The vertical singlet–triplet gap of phenylborane, by partitioning

Phenylborane, C₆H₇B, is the planar ring C(BH₂)–CH–CH–CH–CH–CH, numbered 1 to 6 in that order, with B7 on C1. The ring atoms lie on a circle in the yz plane, with z pointing from its centre to C1 and numbers increasing from +z towards +y, and outside bonds are radial (120° angles within substituents). Its bonds, and their symmetric copies, are C1–C2 = 1.41, C2–C3 = 1.40, C3–C4 = 1.40, C1–B7 = 1.54, B–H = 1.19 and C–H = 1.09 Å. Ĥ is the Coulomb Hamiltonian of 6 π electrons (42 more are frozen) in 7 orbitals: π₁² π₂² π₃² of Hartree–Fock (RHF) in cc-pVDZ, and the 4 virtual π combinations closest to the STO-3G space. Its rounded integrals define a finite-basis problem, not the continuum one. Energies are in mEh, with totals counted from E(RHF) = −255.979 Eh. The Fock levels are π₁ −502, π₂ −344 (34% on C1), π₃ −338 (26% each on C3 and C5), π₄ 153 (48% on B7), π₅ 237 (26% each on C2 and C6), π₆ 311 (39% on B7) and π₇ 476 (24% on C1). Percentages are uncertified weights of orbitals on atoms and, below, of vectors in excitations i → a of the RHF determinant (only the largest are listed). The active orbitals are then relaxed to minimize the mean energy of the two states below (CASSCF), and keep their names.

Bound G = E(triplet) − E(singlet) between the lowest states of each spin in these orbitals (labels in C₂v), from growing sets of perturbatively selected configurations. Bounds are rounded outwards. Widths are taken from the printed bounds; other table entries, intermediate steps and diagnostics use unrounded values.

As an exception, the bounds on G come from the printed bounds on the two energies. The Ritz bound U is rounded up.

Each set starts from the heaviest configuration in its spin's lowest state, as found by an untimed diagonalization. The kept configurations give a Ritz bound U, with residual r. Replacing Ĥ's block among the others by anything smaller gives a lower bound, as a small Schur complement. Two choices are a flat floor q, and a scaled diagonal U + κ(D − U), with D each configuration's mean energy. The best q and κ are found from that whole block, and proved by Cholesky factorizations. For small r, the scaled bound is usually about U − e₂/κ, where e₂ = Σr²/(D − U) is the second-order correction.

The singlet (260 ¹A₁ states) starts from RHF's occupations. Its largest second-order terms are 11.5 (π₂ π₃ → π₄ π₅), 11.0 (π₃² → π₅²) and 5.37 (π₂ π₃ → π₅ π₆). With a residual norm of 224.65 and q = 178, the flat bound is 90.08 − √(87.92² + 224.65²) ≈ −151.2.
kept | ms | U | ‖r‖ | q | flat bound | e₂ | κ | scaled bound | state that limits κ
1 | 20 | 2.2 | 225 | 178 | −151.2 | 68.3 | 0.31 | −133.5 | 18% π₁ → π₄
4 | 15 | −18.8 | 203 | 183 | −150.6 | 46.1 | 0.35 | −121.3 | 21% π₂² → π₄²
12 | 13 | −42.5 | 168 | 187 | −144.2 | 27.7 | 0.47 | −99.8 | 11% π₃² → π₄²
28 | 13 | −63.4 | 98.5 | 205 | −104.1 | 7.51 | 0.54 | −78.4 | 9.6% π₂² π₃² → π₄² π₅²
60 | 17 | −69.4 | 60.6 | 216 | −87.1 | 2.43 | 0.59 | −74.1 | 47% π₂ → π₄
117 | 24 | −71.5 | 32.9 | 373 | −74.7 | 0.673 | 0.68 | −72.7 | 8.7% π₁ π₃² → π₄² π₆
With 60 kept, the scaled bound is 1.7 under the uncertified −72.359, and the flat one 15. Plain U − e₂ is no bound: with 1 kept it gives −66.1, above that −72.359.

The triplet (290 ³A₁ states) starts from π₂ → π₄. Left outside is a state that is 84% π₃ → π₅, too low for a useful κ. With a residual norm of 225.39 and q = 92, the flat bound is 128.94 − √(36.94² + 225.39²) ≈ −99.5.
kept | ms | U | ‖r‖ | q | flat bound | e₂ | κ | scaled bound | state that limits κ
1 | 8 | 165.9 | 225 | 92 | −99.5 | – | – | – | 84% π₃ → π₅
6 | 17 | 139.3 | 220 | 187 | −69.3 | 74.8 | 0.13 | −50.9 | 40% π₁ → π₄
11 | 16 | 107.9 | 186 | 289 | −11.9 | 39.0 | 0.36 | 21.2 | 40% π₂ π₃ → π₄ π₅
34 | 18 | 91.4 | 161 | 299 | −10.2 | 27.5 | 0.41 | 26.1 | 38% π₂ π₃ → π₄ π₅
68 | 20 | 73.2 | 122 | 411 | 22.7 | 13.4 | 0.58 | 47.6 | 34% π₂ → π₇
131 | 31 | 60.0 | 46.4 | 430 | 52.8 | 1.37 | 0.67 | 57.7 | 40% π₂ → π₇
With 68 kept, the scaled bound is 11 under the uncertified 58.305, and the flat one 36. Plain U − e₂ is no bound: with 6 kept it gives 64.5, above that 58.305. Ignoring the signs outside the kept 68, as Gershgorin's discs do, would cut κ from 0.58 to −0.30.

Factorizations show that no other symmetry of either spin in this space falls below its bound. Row by row, with the better lower bound, G lies in [−101.7, 299.4], [−32.1, 260.6], [63.7, 207.7], [89.5, 169.8], [117.0, 147.3] and [129.2, 132.7]. The last is [3.515, 3.611] eV, with a width of 2.7% of the uncertified |G| = 130.7 mEh. In this space the singlet is lower, as row 3 is the first to show.